Hydrogen in a spherical cavity with a harmonic potential: local-energy bounds

In atomic units, H = −½∇² − 1/r + 0.0002r² acts in the 3D continuum region r < 12, with ψ = 0 at r = 12. Bound E, the lowest level with ℓ = 3, from both sides. Levels are counted within that sector.

Bounds, including intermediate ones, are rounded outwards (lower ones down, upper ones up). Gaps and shortfalls come from the printed numbers.

The term 0.0002r² is at least 0. Removing the wall at r = 12 lowers every level, to the Coulomb level n = 3 + 1 = 4, so E ≥ −1²/(2·4²) = −0.03125. A share 0.43 of the kinetic energy holds −1/r above its level n = 4, −0.03125/0.43. The other 0.57 sees the empty cavity, whose lowest level exceeds 0.1695, so E ≥ 0.57·0.1695 − 0.03125/0.43 ≥ 0.02394. The tangent 1/r ≤ (115/32)/r² + 8/115 turns the empty cavity's Bessel order 7/2 into 9/4. That function's first positive zero exceeds 5.451, so E ≥ 5.451²/288 − 8/115 ≥ 0.03360.

Put r = 12x and write the radial function as r³ f(x). On 0 < x < 1,
  Hf = [−625x f″ − 5000f′ − (15000 − 5184x³)f]/(180000x).
The boundary condition is f(1) = 0. If f > 0 inside, E lies between the extremes of the local energy e = Hf/f (Barta). For e to stay finite, f needs f′(0) = −3f(0) (the cusp) and f″(1) = −8f′(1).

For f = a₀ + a₁x + a₂x² + a₃x³ that means 3a₀ + a₁ = 0, a₀ + a₁ + a₂ + a₃ = 0 and 4a₁ + 9a₂ + 15a₃ = 0, so f = 1 − 3x + 3x² − x³ = (1 − x)(1 − 2x + x²). It has a multiple zero at an end, and gives no two-sided bound.

Degree 4 allows:
  f = (1 − x)(19 − 38x + 26x² − 6x³) = 19 − 57x + 64x² − 32x³ + 6x⁴,
  f′ = −57 + 128x − 96x² + 24x³,
  f″ = 128 − 192x + 72x²,
  180000x·Hf = 135000x − 360000x² + 413496x³ − 385488x⁴ + 331776x⁵ − 165888x⁶ + 31104x⁷,
  e = (1875 − 3125x + 2618x² − 2736x³ + 1872x⁴ − 432x⁵)/(47500 − 95000x + 65000x² − 15000x³).
Expand both polynomials in x^j(1 − x)^(5 − j):
j | numerator | denominator | ratio
0 | 1875 | 47500 | 0.0395
1 | 6250 | 142500 | 0.0439
2 | 8868 | 160000 | 0.0554
3 | 5118 | 85000 | 0.0602
4 | 1129 | 22500 | 0.0502
5 | 72 | 2500 | 0.0288
The denominators are positive, so f has no other zero and e is a weighted mean of the ratios. Rows 5 and 3, rounded outwards, prove 0.0288 ≤ E ≤ 0.0603. Subdivision sharpens that to 0.0288 ≤ E ≤ 0.0532, with e least at x = 1.

Degree 9 does better:
  f = (1 − x)(808 − 1616x + 955x² + 85x³ − 127x⁴ − 238x⁵ + 256x⁶ − 93x⁷ + 12x⁸) = 808 − 2424x + 2571x² − 870x³ − 212x⁴ − 111x⁵ + 494x⁶ − 349x⁷ + 105x⁸ − 12x⁹,
  f′ = −2424 + 5142x − 2610x² − 848x³ − 555x⁴ + 2964x⁵ − 2443x⁶ + 840x⁷ − 108x⁸,
  f″ = 5142 − 5220x − 2544x² − 2220x³ + 14820x⁴ − 14658x⁵ + 5880x⁶ − 864x⁷,
  180000x·Hf = 7436250x − 22252500x² + 23068672x³ − 5223516x⁴ − 9089436x⁵ + 9456170x⁶ − 3739008x⁷ − 1070424x⁸ + 2740896x⁹ − 1809216x¹⁰ + 544320x¹¹ − 62208x¹²,
  e = (3718125 − 7408125x + 4126211x² + 1514453x³ − 3030265x⁴ + 1697820x⁵ − 171684x⁶ − 706896x⁷ + 663552x⁸ − 241056x⁹ + 31104x¹⁰)/(72720000 − 145440000x + 85950000x² + 7650000x³ − 11430000x⁴ − 21420000x⁵ + 23040000x⁶ − 8370000x⁷ + 1080000x⁸).
Expand both polynomials in x^j(1 − x)^(10 − j):
j | numerator | denominator | ratio
0 | 3718125 | 72720000 | 0.0511293
1 | 29773125 | 581760000 | 0.0511777
2 | 104768711 | 2049390000 | 0.0511219
3 | 214006641 | 4185810000 | 0.0511267
4 | 281628564 | 5502960000 | 0.0511777
5 | 249931309 | 4883850000 | 0.0511751
6 | 152086566 | 2974500000 | 0.0511301
7 | 62945439 | 1231380000 | 0.0511178
8 | 16997531 | 332370000 | 0.0511404
9 | 2705118 | 52920000 | 0.0511171
10 | 193239 | 3780000 | 0.0511214
Rows 9 and 1 prove 0.0511171 ≤ E ≤ 0.0511777. Subdivision sharpens that to 0.0511209 ≤ E ≤ 0.0511514, with e least near x = 0.98.

The next level in the sector is Δ ≈ 0.178 higher. Polynomials fitted to flatten e about a numerical solution's energy, checked exactly, give:
degree | lower | upper | gap/Δ | seconds
5 | 0.0460 | 0.0556 | 0.054 | 0.009
7 | 0.05098 | 0.05131 | 0.0019 | 0.01
9 | 0.0511396 | 0.0511452 | 3.1e-5 | 0.01
11 | 0.051142378 | 0.051142459 | 4.6e-7 | 0.02

At E ≈ 0.051142 the eigenfunction's series begins 1 − 3x + 3.18x² − 1.07x³ − 0.292x⁴ − 0.0348x⁵, and f/808 begins 1 − 3x + 3.18x² − 1.08x³ − 0.262x⁴ − 0.137x⁵. The printed f of degree 9 has ⟨r⟩ ≈ 7.652, against 7.652 for the eigenfunction (both uncertified). Its bounds are 1.7e-4 Δ apart, while its mean energy is only 1.8e-9 Δ above E (from unrounded values). The comparison bounds fall short of the best upper bound by 0.46 Δ (free atom), 0.15 Δ (shared kinetic energy) and 0.099 Δ (inverse-square tangent).

The sector's lowest level of H + g/r is concave in g, with slope ⟨1/r⟩. Local-energy bounds put it above 0.06488 at g = 0.1, above 0.03726 at g = −0.1 and below 0.05115 at g = 0. The two chords give 0.1373 ≤ ⟨1/r⟩ ≤ 0.1389.